Model of an ion on its third red and first blue sidebands with a Kerr term: which of two sectors lies lower

A doublet (σz = ±1, σ₊ = σ₋† = |↑⟩⟨↓|) couples to an untruncated oscillator a. In units of a's quantum,
H = a†a + 0.5σz + 0.1a†²a² + 0.05(a³σ₊ + a†³σ₋) + (a†σ₊ + aσ₋).
E₁ is the lowest energy among the states that H connects to |0,↑⟩ (no quanta), and E₂ the same for |1,↓⟩. Enclose E₂ − E₁.

Bounds are rounded outwards (lower ones down, upper ones up), and pivots are rounded down. Gaps come from the printed numbers.

First sector. aσ₋ annihilates |0,↑⟩, and a†³σ₋ and a†σ₊ alternately generate |0,↑⟩, |3,↓⟩, |4,↑⟩, |7,↓⟩, |8,↑⟩, …. In this chain d(n) = ⟨n|H|n⟩ and β(n) = ⟨n−1|H|n⟩², counting sites from 0.
|4j,↑⟩: d(2j) = 4j + 0.5 + 0.1(4j)(4j−1) = 1.6j² + 3.6j + 0.5, β(2j) = 4j.
|4j+3,↓⟩: d(2j+1) = (4j+3) − 0.5 + 0.1(4j+3)(4j+2) = 1.6j² + 6j + 3.1, β(2j+1) = 0.0025(4j+3)(4j+2)(4j+1).
Thus d = 0.5, 3.1, 5.7, 10.7, 14.1, 21.5, 25.7, 35.5, … and β = 0, 0.015, 4, 0.525, 8, 2.475, 12, 6.825, ….

Second sector. a³σ₊ annihilates |1,↓⟩, and a†σ₊ and a†³σ₋ alternately generate |1,↓⟩, |2,↑⟩, |5,↓⟩, |6,↑⟩, |9,↓⟩, ….
|4j+1,↓⟩: d(2j) = (4j+1) − 0.5 + 0.1(4j+1)(4j) = 1.6j² + 4.4j + 0.5, β(2j) = 0.0025(4j+1)(4j)(4j−1).
|4j+2,↑⟩: d(2j+1) = (4j+2) + 0.5 + 0.1(4j+2)(4j+1) = 1.6j² + 5.2j + 2.7, β(2j+1) = 4j+2.
Thus d = 0.5, 2.7, 6.5, 9.5, 15.7, 19.5, 28.1, 32.7, … and β = 0, 2, 0.15, 6, 1.26, 10, 4.29, 14, ….

In the second sector, ψ = (50, −25, 2) has Σψ² = 3129 and Σdψ² = 1250 + 1687.5 + 26 = 2963.5, and the links subtract 2(1250√2 + 50√0.15) ≥ 3574.2, so ⟨H⟩ ≤ (2963.5 − 3574.2)/3129 ≤ −0.195. For any weight q > 0, a link can lower the energy by at most qψ(n)² + (β/q)ψ(n−1)², by a completed square. So H ≥ diag R, with R(n) = d(n) − q(n) − β(n+1)/q(n+1) and q(0) = 0. In the first sector, q(2j) = 1.25(4j) and q(2j+1) = 0.1(4j+3)(4j+2) give
R(2j) = 1.6j² + 3.6j + 0.5 − 1.25(4j) − 0.025(4j+1) = 1.6j² − 1.5j + 0.475,
R(2j+1) = 1.6j² + 6j + 3.1 − 0.1(4j+3)(4j+2) − 0.8 = 4j + 1.7.
Beyond site 3, R(n) ≥ R(4) = 3.875 ≥ x = 0.49, so there the pivots of H − x, eliminated inwards by p(n) = d(n) − x − β(n+1)/p(n+1), are at least q(n). From q(4) = 10, rounding down:
p(3): 10.21 − 8/10 → 9.41
p(2): 5.21 − 0.525/9.41 → 5.154
p(1): 2.61 − 4/5.154 → 1.833
p(0): 0.01 − 0.015/1.833 → 0.001
All are positive, so E₁ ≥ 0.49 > −0.195 ≥ E₂.

Conversely, for E₁, ψ = (50, −3, 1) has Σψ² = 2510 and Σdψ² = 1250 + 27.9 + 5.7 = 1283.6, and the links subtract 2(150√0.015 + 3√4) ≥ 48.7, so ⟨H⟩ ≤ (1283.6 − 48.7)/2510 ≤ 0.492. For E₂, q(2j) = 0.1(4j+1)(4j) and q(2j+1) = 1.25(4j+2) give
R(2j) = 1.6j² + 4.4j + 0.5 − 0.1(4j+1)(4j) − 0.8 = 4j − 0.3,
R(2j+1) = 1.6j² + 5.2j + 2.7 − 1.25(4j+2) − 0.025(4j+3) = 1.6j² + 0.1j + 0.125.
Beyond site 3, R(n) ≥ R(5) = 6.725 ≥ x = −0.198, and from q(4) = 7.2:
p(3): 9.698 − 1.26/7.2 → 9.523
p(2): 6.698 − 6/9.523 → 6.067
p(1): 2.898 − 0.15/6.067 → 2.873
p(0): 0.698 − 2/2.873 → 0.001
Hence 0.685 ≤ E₁ − E₂ ≤ 0.492 + 0.198 = 0.69.

With more digits, and the two gaps' sum relative to the splitting of about 0.688:
last site kept | E₁ | E₂ | both gaps/splitting | decided | time
1 | [0.4917, 0.4943] | [−0.207, −0.191] | 0.027 | yes | 8 ms
2 | [0.491764, 0.491849] | [−0.19659, −0.19599] | 0.0010 | yes | 7 ms
3 | [0.4918115, 0.4918145] | [−0.1964468, −0.1964377] | 1.8e-5 | yes | 7 ms
So −0.688262 ≤ E₂ − E₁ ≤ −0.688249 from the last row, against 0 without the coupling. The last row's upper states have ⟨a†a⟩ ≈ 0.0160 and ⟨σz⟩ ≈ 0.991, against ⟨a†a⟩ ≈ 1.20 and ⟨σz⟩ ≈ −0.610 (uncertified).

With the couplings scaled by λ:
λ | E₂ − E₁
0.25 | [−0.0551, −0.0550]
0.5 | [−0.207, −0.206]
0.75 | [−0.427, −0.426]
1 | [−0.689, −0.688]
1.25 | [−0.975, −0.974]
1.5 | [−1.27, −1.26]
2 | [−1.50, −1.49]